A particle in a floor plan of 14 rectangles

· · · · · · A
· · · · B C D
· · E F G H ·
I J K L · · ·
M N · · · · ·

The columns are 4, 4, 1, 2, 2, 2 and 1 wide, and the rows, from the top, 1, 2, 1, 4 and 4 high. Bound the lowest eigenvalue λ of the continuum −∇² in the lettered region, with ψ = 0 on its walls. Is the five-point finite-difference eigenvalue a bound here?

Bounds are rounded outwards (lower ones down, upper ones up). Gaps and percentages come from the printed bounds.

Enlarging the region lowers λ, so the enclosing 16×12 box gives λ ≥ π²(1/256 + 1/144) ≥ 0.1070. Rounding it into a disc of the same area 94 also lowers it (Faber–Krahn), so λ ≥ 2.4048²π/94 ≥ 0.1932. Along a wall-to-wall chord of length ℓ, the kinetic energy is at least π²/ℓ² per unit probability. Summed over the axis-parallel chords through a point, 1/ℓ² is 1/121 + 1/64 = 185/7744 in I and J; 1/64 + 1/64 = 1/32 in M and N; 1/121 + 1/25 = 146/3025 in K and L; 1/49 + 1/25 = 74/1225 in E and F; 1/49 + 1/9 = 58/441 in G and H; 1/25 + 1/9 = 34/225 in B, C and D; and no less in A. So λ ≥ 185π²/7744 ≥ 0.2357.

The inscribed 8×8 rectangle IJMN gives λ ≤ π²/32 ≤ 0.3085. A better trial state mixes the normalized ground states of two rectangles, each extended by zero: u₁ on IJMN (8×8, level 0.3085) and u₂ on IJKL (11×4, level 0.6985). Where they overlap, (∫uᵢuⱼ, ∫∇uᵢ·∇uⱼ) is (0.522, 0.124) for u₁u₂. These are rounded to the safe side, and ψ = 10u₁ + u₂ has ∫ψ² ≥ 111.44 and ∫|∇ψ|² ≤ 34.0285, so λ ≤ 0.3054.

Hersch's method gives each shared edge its own number p, and adds p∫ψ² over that edge to the energy on one side and −p∫ψ² on the other, which changes nothing in total. Each rectangle then separates into intervals with these Robin coefficients at their ends (∞ at walls), and λ is at least the lowest rectangle's level. The table gives each interval's two coefficients and its ground state, with rounded constants and coordinates measured within the rectangle, and adds up the exact levels, each rounded down.

rectangle | x ends: ground state | y ends: ground state | level ≥
A | (∞, ∞): sin(πx) | (−3.1, ∞): sinh(3.09(1−y)) | 9.8696 − 9.5303 = 0.3393
B | (∞, 1.06): sin(1.16x) | (−1.06, ∞): sinh(1.03(2−y)) | 1.3371 − 1.0517 = 0.2854
C | (−1.06, 1.47): sinh(1.05(2−x) + 0.90) | (1.23, ∞): sin(1.19(2−y)) | −1.1128 + 1.4089 = 0.2961
D | (−1.47, ∞): sinh(1.24(1−x)) | (∞, 3.1): sin(1.36y) | −1.5497 + 1.8593 = 0.3096
E | (∞, 0.45): sin(1.81x) | (−1.84, ∞): sinh(1.73(1−y)) | 3.2904 − 2.9835 = 0.3069
F | (−0.45, 1.97): sinh(0.252(2−x) + 0.13) | (−0.88, ∞): sin(0.593(1−y)) | −0.0634 + 0.3514 = 0.2880
G | (−1.97, −0.47): cosh(1.97(2−x) − 0.24) | (∞, 1.06): sin(2.05y) | −3.8904 + 4.1956 = 0.3052
H | (0.47, ∞): sin(1.00(2−x)) | (∞, −1.23): sinh(0.850y) | 1.0085 − 0.7226 = 0.2859
I | (∞, −0.05): sin(0.358x) | (0, ∞): cos(πy/8) | 0.1281 + 0.1542 = 0.2823
J | (0.05, 0.49): sin(0.298(4−x) + 0.55) | (0.09, ∞): sin(0.443(4−y)) | 0.0886 + 0.1960 = 0.2846
K | (−0.49, 0.57): sinh(0.441(1−x) + 1.0) | (∞, 1.84): sin(0.695y) | −0.1942 + 0.4831 = 0.2889
L | (−0.57, ∞): sinh(0.329(2−x)) | (∞, 0.88): sin(0.630y) | −0.1080 + 0.3969 = 0.2889
M | (∞, −0.05): sin(0.358x) | (∞, 0): sin(πy/8) | 0.1281 + 0.1542 = 0.2823
N | (0.05, ∞): sin(0.422(4−x)) | (∞, −0.09): sin(0.325y) | 0.1782 + 0.1057 = 0.2839

Hence λ ≥ 0.2823, set by I and M. Subdividing tightens this. Each row below uses the optimal p on its grid for the lower bound, and Rayleigh–Ritz with piecewise biquadratic functions for the upper one. Graded parts grow as 1:3:5:… from both ends.

parts per side | numbers p | functions | lower | upper | gap/upper | time
1 | 16 | 33 | 0.2837 | 0.2973 | 4.6% | 5 ms
2 equal | 88 | 177 | 0.2884 | 0.2945 | 2.1% | 20 ms
4 equal | 400 | 801 | 0.2910 | 0.2939 | 0.99% | 50 ms
8 equal | 1696 | 3393 | 0.2924 | 0.2937 | 0.44% | 0.2 s
8 graded | 1696 | 3393 | 0.29291 | 0.29352 | 0.21% | 0.2 s
16 graded | 6976 | 13953 | 0.29331 | 0.29349 | 0.061% | 1.0 s

The certificate's 0.2823 closes 81% of the gap between the chords' 0.2357 and the upper bound 0.29349.

On a box, the five-point Laplacian always underestimates λ. On this region it gives, in floating point:

spacing | inner points | eigenvalue | verdict
1/2 | 321 | 0.29396 | too high
1/3 | 763 | 0.29390 | too high
1/4 | 1393 | 0.29382 | too high
1/6 | 3217 | 0.29372 | too high
1/8 | 5793 | 0.29366 | too high
1/12 | 13201 | 0.29359 | too high

So it is not a lower bound here.